Do the charges −1, −1.2 and 3/2 bind at masses 1, 1/2 and 4?

In the 3D continuum (ħ = 1), three particles with masses 1, 1/2 and 4 and charges −1, −1.2 and 3/2 have
H = p₁²/2 + p₂² + p₃²/8 + 1.2/r₁₂ − 3/(2r₁₃) − 1.8/r₂₃.
E is the bottom of the spectrum at zero total momentum.

Final and intermediate bounds are rounded outwards (lower ones down, upper ones up), with their coefficients rounded in the safe direction and the masses around a fixed centre up. Percentages come from the printed numbers.

1. The threshold. The atom 13 has reduced mass 0.8 and energy −0.9 and the atom 23 has reduced mass 4/9 and energy −0.72, so binding means E < −0.9. Far away, particle 2 feels −0.6/r, which guarantees some binding but not how much.

2. One exponential. Any state's mean energy bounds E from above. Put r₁₂ = x + y, r₁₃ = x + z, r₂₃ = y + z, with volume r₁₂r₁₃r₂₃ dx dy dz. For the weight exp(−αx − βy − γz), let Π = αβγ. In units of 1/Π³, the overlap (the integral of 1) is 2(α + β + γ)(αβ + αγ + βγ) − 4Π, and the integral of 1/r₁₂ is 2α²β² + (α + β + γ)Π. By parts, ψ = e^(−F) has ⟨p²⟩ = ⟨∇²F⟩/2. Between two exponentials with exponents a, b and a′, b′ at a particle, its p² gives (a + b)(a′ + b′) − (ab′ + a′b)(1 − cos θ), with θ the angle there, and the integral of 1 − cos θ₁ is 4α²(β + γ). Take ψ = exp(r₁₂/2 − 5r₁₃ − 5r₂₃/2).
ψ² has (α, β, γ) = (9, 4, 15), Π = 540 and overlap 2·28·231 − 4·540 = 10776. 1/r₁₂ gives 2·36² + 15120 = 17712, 1/r₁₃ gives 2·135² + 15120 = 51570 and 1/r₂₃ gives 2·60² + 15120 = 22320.
Then p₁² gives −(1/2)·17712 + 5·51570 = 248994, p₂² gives −(1/2)·17712 + (5/2)·22320 = 46944 and p₃² gives 5·51570 + (5/2)·22320 = 313650. The kinetic energy is (1/2)·248994 + 46944 + (1/8)·313650 = 842589/4 and the net attraction is −1.2·17712 + (3/2)·51570 + 1.8·22320 = 96276.6.
Multiplying the exponents by λ gives ⟨H⟩ ≤ 19.5479λ² − 8.93435λ. At λ ≈ 0.2285, E ≤ −8.93435²/(4·19.5479) ≤ −1.0208. That is 13.4% below −0.9.

3. Two exponentials. Take ψ = φ + 2χ/3, with φ = exp(−7r₁₃ − 2r₂₃) and χ = exp(r₁₂ − 5r₁₃ − 6r₂₃).
φ² has (α, β, γ) = (14, 4, 18), Π = 1008 and overlap 2·36·380 − 4·1008 = 23328. 1/r₁₂ gives 2·56² + 36288 = 42560, 1/r₁₃ gives 2·252² + 36288 = 163296 and 1/r₂₃ gives 2·72² + 36288 = 46656.
Then p₁² gives 7·163296 = 1143072, p₂² gives 2·46656 = 93312 and p₃² gives 7·163296 + 2·46656 = 1236384. The kinetic energy is (1/2)·1143072 + 93312 + (1/8)·1236384 = 819396 and the net attraction is −1.2·42560 + (3/2)·163296 + 1.8·46656 = 277852.8.
φχ has (α, β, γ) = (11, 7, 20), Π = 1540 and overlap 2·38·437 − 4·1540 = 27052. 1/r₁₂ gives 2·77² + 58520 = 70378, 1/r₁₃ gives 2·220² + 58520 = 155320 and 1/r₂₃ gives 2·140² + 58520 = 97720. The three 1 − cos θ give 13068, 6076 and 28800.
Then p₁² gives 28·27052 + 7·13068 = 848932, p₂² gives 10·27052 + 2·6076 = 282672 and p₃² gives 99·27052 − 52·28800 = 1180548. The kinetic energy is (1/2)·848932 + 282672 + (1/8)·1180548 = 1709413/2 and the net attraction is −1.2·70378 + (3/2)·155320 + 1.8·97720 = 324422.4.
χ² has (α, β, γ) = (8, 10, 22), Π = 1760 and overlap 2·40·476 − 4·1760 = 31040. 1/r₁₂ gives 2·80² + 70400 = 83200, 1/r₁₃ gives 2·176² + 70400 = 132352 and 1/r₂₃ gives 2·220² + 70400 = 167200.
Then p₁² gives −83200 + 5·132352 = 578560, p₂² gives −83200 + 6·167200 = 920000 and p₃² gives 5·132352 + 6·167200 = 1664960. The kinetic energy is (1/2)·578560 + 920000 + (1/8)·1664960 = 1417400 and the net attraction is −1.2·83200 + (3/2)·132352 + 1.8·167200 = 399648.
Relative to φ², the other two have the weights (4/3)·(36/55)³ ≈ 0.3739023 and (4/9)·(63/110)³ ≈ 0.08349512. The sums are about 36034.49 for the norm, 1257319 for the kinetic energy and 432523.7 for the attraction.
Multiplying the exponents by λ gives ⟨H⟩ ≤ 34.8921λ² − 12.0030λ. At λ ≈ 0.1720, E ≤ −12.0030²/(4·34.8921) ≤ −1.0322.

4. Bazley's lower bound. Since p₃² = (p₁ + p₂)² = 0.4p₁² − 2p₂²/3 + (5/3)(0.6p₁ + p₂)², the kinetic energy is at least that of masses 0.910 and 6/11 around a fixed centre. Without 1.2/r₁₂ the ground state is exp(−1.365r₁₃ − 54r₂₃/55), at −1.02375 − 243/275 = −3357/1760, and the next level is 729/1100 higher. The bare ground state has ⟨r₁₂⟩ = 3/2.73 + 3/(108/55) − (3·1.365² + 7·1.365·(54/55) + 3·(54/55)²)/(2·(5163/2200)³) ≤ 1.936, so by Cauchy–Schwarz 1.2/r₁₂ is at least 1.2/1.936 times its projector. That lifts this one state and leaves the next level where it is.
E ≥ −3357/1760 + min(1.2/1.936, 729/1100) ≥ −1.2876.

Result: −1.2876 ≤ E ≤ −1.0322. The system is bound by at least 1.0322 − 0.9 = 0.1322, or about 14.7% of the atom's binding energy. A large basis gives −1.0377 (uncertified), so the proof finds about 96% of the binding.
Step 3's state has ⟨1/r₁₂⟩ ≤ 0.362, ⟨1/r₁₃⟩ ≈ 1.11 and ⟨1/r₂₃⟩ ≈ 0.464. So it stays below −0.9 while the coefficient of 1/r₁₂ is under 1.2 + 0.1322/0.362 ≥ 1.56.

Second case. Three particles with masses 1, 1/2 and 4 and charges −1, −3/2 and 3/2 have
H = p₁²/2 + p₂² + p₃²/8 + 3/(2r₁₂) − 3/(2r₁₃) − 9/(4r₂₃).

1. The threshold. The atom 13 has reduced mass 0.8 and energy −0.9 and the atom 23 has reduced mass 4/9 and energy −9/8, so binding means E < −9/8.

2. One exponential. Take ψ = exp(r₁₂/2 − 3r₁₃ − 5r₂₃/2).
ψ² has (α, β, γ) = (5, 4, 11), Π = 220 and overlap 2·20·119 − 4·220 = 3880. 1/r₁₂ gives 2·20² + 4400 = 5200, 1/r₁₃ gives 2·55² + 4400 = 10450 and 1/r₂₃ gives 2·44² + 4400 = 8272.
Then p₁² gives −(1/2)·5200 + 3·10450 = 28750, p₂² gives −(1/2)·5200 + (5/2)·8272 = 18080 and p₃² gives 3·10450 + (5/2)·8272 = 52030. The kinetic energy is (1/2)·28750 + 18080 + (1/8)·52030 = 155835/4 and the net attraction is −(3/2)·5200 + (3/2)·10450 + (9/4)·8272 = 26487.
Multiplying the exponents by λ gives ⟨H⟩ ≤ 10.0410λ² − 6.82654λ. At λ ≈ 0.3399, E ≤ −6.82654²/(4·10.0410) ≤ −1.1602. That is 3.1% below −9/8.

3. Two exponentials. Take ψ = φ + χ/3, with φ = exp(r₁₂ − 7r₁₃ − 4r₂₃) and χ = exp(−2r₁₃ − 6r₂₃).
φ² has (α, β, γ) = (12, 6, 22), Π = 1584 and overlap 2·40·468 − 4·1584 = 31104. 1/r₁₂ gives 2·72² + 63360 = 73728, 1/r₁₃ gives 2·264² + 63360 = 202752 and 1/r₂₃ gives 2·132² + 63360 = 98208.
Then p₁² gives −73728 + 7·202752 = 1345536, p₂² gives −73728 + 4·98208 = 319104 and p₃² gives 7·202752 + 4·98208 = 1812096. The kinetic energy is (1/2)·1345536 + 319104 + (1/8)·1812096 = 1218384 and the net attraction is −(3/2)·73728 + (3/2)·202752 + (9/4)·98208 = 414504.
φχ has (α, β, γ) = (8, 9, 19), Π = 1368 and overlap 2·36·395 − 4·1368 = 22968. 1/r₁₂ gives 2·72² + 49248 = 59616, 1/r₁₃ gives 2·152² + 49248 = 95456 and 1/r₂₃ gives 2·171² + 49248 = 107730. The three 1 − cos θ give 7168, 8748 and 24548.
Then p₁² gives 12·22968 + 2·7168 = 289952, p₂² gives 18·22968 + 6·8748 = 465912 and p₃² gives 88·22968 − 50·24548 = 793784. The kinetic energy is (1/2)·289952 + 465912 + (1/8)·793784 = 710111 and the net attraction is −(3/2)·59616 + (3/2)·95456 + (9/4)·107730 = 592305/2.
χ² has (α, β, γ) = (4, 12, 16), Π = 768 and overlap 2·32·304 − 4·768 = 16384. 1/r₁₂ gives 2·48² + 24576 = 29184, 1/r₁₃ gives 2·64² + 24576 = 32768 and 1/r₂₃ gives 2·192² + 24576 = 98304.
Then p₁² gives 2·32768 = 65536, p₂² gives 6·98304 = 589824 and p₃² gives 2·32768 + 6·98304 = 655360. The kinetic energy is (1/2)·65536 + 589824 + (1/8)·655360 = 704512 and the net attraction is −(3/2)·29184 + (3/2)·32768 + (9/4)·98304 = 226560.
Relative to φ², the other two have the weights (2/3)·(22/19)³ ≈ 1.034942 and (1/9)·(33/16)³ ≈ 0.9748535. The sums are about 70846.55 for the norm, 2640104 for the kinetic energy and 941867.5 for the attraction.
Multiplying the exponents by λ gives ⟨H⟩ ≤ 37.2652λ² − 13.2944λ. At λ ≈ 0.1784, E ≤ −13.2944²/(4·37.2652) ≤ −1.1856.

4. Bazley's lower bound. Since p₃² = (p₁ + p₂)² = −0.15p₁² + 3p₂²/23 + (20/23)(1.15p₁ + p₂)², the kinetic energy is at least that of masses 1.04 and 0.492 around a fixed centre. Without 3/(2r₁₂) the ground state is exp(−1.56r₁₃ − 1.107r₂₃), at −1.17 − 1.245375 = −2.415375, and the next level is 0.8775 higher. The bare ground state has ⟨r₁₂⟩ = 3/3.12 + 3/2.214 − (3·1.56² + 7·1.56·1.107 + 3·1.107²)/(2·2.667³) ≤ 1.709, so by Cauchy–Schwarz 3/(2r₁₂) is at least (3/2)/1.709 times its projector.
E ≥ −2.415375 + min((3/2)/1.709, 0.8775) ≥ −1.5379.

Result: −1.5379 ≤ E ≤ −1.1856. The system is bound by at least 1.1856 − 9/8 = 0.0606, or about 5.4% of the atom's binding energy. A large basis gives −1.1957 (uncertified), so the proof finds about 86% of the binding.
Step 3's state has ⟨1/r₁₂⟩ ≤ 0.413, ⟨1/r₁₃⟩ ≈ 0.840 and ⟨1/r₂₃⟩ ≈ 0.769. So it stays below −9/8 while the coefficient of 1/r₁₂ is under 3/2 + 0.0606/0.413 ≥ 1.64.